Bose–Hubbard model on the body-centred tetragonal lattice at filling 2

Each site of the infinite body-centred tetragonal lattice (square layers, each site above the centre of a square) holds any number of bosons, n = b†b. A site has 4 in-plane bonds and 8 interlayer bonds.
H = −Σ_in-plane K_ij − ¼ Σ_interlayer K_ij + Σ u_i, with K_ij = b_i†b_j + h.c. and u = 4n(n − 1).
Bound e, the lowest energy per site at mean density ⟨n⟩ = 2.

Bounds and percentage ranges are rounded outwards (lower ends down, upper ends up). Gaps and other percentages come from the printed numbers.

Anderson's bound writes H as a sum of overlapping cluster Hamiltonians h, each at least its lowest level. A chemical potential handles the density: replacing u by v = u − 5.1n shifts e by −10.2. Each h conserves N = Σ n, so small N can be diagonalized (levels at or near the minimum are rounded down, to certified floors). For the tail of large N, h is bounded by a sum of one-site floors, since ±K_ij ≤ n_i + n_j.
An in-plane bond has h = −K₁₂ + (1/6)(v₁ + v₂). On |2, 2⟩, |3, 1⟩, |4, 0⟩ (symmetrized) it is [−11/15, −2√3, 0; −2√3, 0.6, −2; 0, −2, 4.6]. For N = 0…5 the lowest levels are 0, −1.85, −3.142, −3.789, −3.7954, −3.149. For whole n the floor is (2/3)n² − (151/60)n ≥ n − 4.55 on each end, so h ≥ N − 9.1, which is at least −3.1 from N = 6 on.
An interlayer bond has 1/4 times the h of an in-plane bond.
So e ≥ 10.2 + 2 × (−3.7954) + 4 × (−0.9489) ≥ −1.187.

Trial states bound e from above. The best Gutzwiller product of one-site states that was found has probabilities P(0), P(1), … ≈ 0.026, 0.256, 0.456, 0.220, 0.039, 0.003, <0.001, … with |⟨b⟩| = 1.32. From its unrounded amplitudes, on-site energy 11.053 and hopping −10.516 give e ≤ 0.537. Products of clusters of 2 sites, holding 1/4 of the in-plane bonds, give 0.519. Those of 3 sites, holding 1/3 of the in-plane bonds, give 0.513. Those of 4 sites, holding 1/2 of the in-plane bonds, give 0.500.

In the table, a cluster's bonds first have equal weights within a class, each with its share of its ends. Then each u, n and bond gets its own weight. The chemical potential is optimized for every entry. Sectors up to the listed N are certified one by one, on symmetric states, which hold the lowest level by Perron–Frobenius. A 4-clique is four mutually bonded sites. Gaps from the reweighted bounds to 0.500 are relative to T = 10.5, the size of the hopping energy in the cluster product.
clusters | sites | N ≤ | states in the largest sector | e ≥ (equal) | e ≥ (reweighted) | gap | seconds
bonds | 2, 2 | 24 | 13 | −1.187 | −1.187 | 16% | 0.1
triangles | 3 | 15 | 72 | −0.585 | −0.546 | 10% | 0.3
4-cliques | 4 | 12 | 72 | −0.341 | −0.341 | 8.0% | 0.06

At the optimum the 4-site cluster has N = 8, and P(n) ≈ 0.018, 0.237, 0.498, 0.220, 0.026, 0.001, <0.001, …, against 0.025, 0.255, 0.458, 0.221, 0.038, 0.003, <0.001, … in the cluster product. Thus −0.341 ≤ e ≤ 0.500, and the Gutzwiller bound is too high by 0.35% to 8.4% of T.

With the hopping scaled by s, using reweighted 4-cliques:
s | e ≥ | Gutzwiller e ≤ | its largest |⟨b⟩|
1/4 | 7.067 | 7.533 | 1.03
1/2 | 4.882 | 5.514 | 1.23
3/4 | 2.341 | 3.110 | 1.29
5/4 | −3.100 | −2.134 | 1.34
3/2 | −5.910 | −4.870 | 1.36
2 | −11.625 | −10.469 | 1.37
As e is concave in s, the true hopping energy at s = 1 is at least (−11.625 − 0.5)/1 = −12.125 and at most (0.5 − 4.882)/0.5 = −8.764.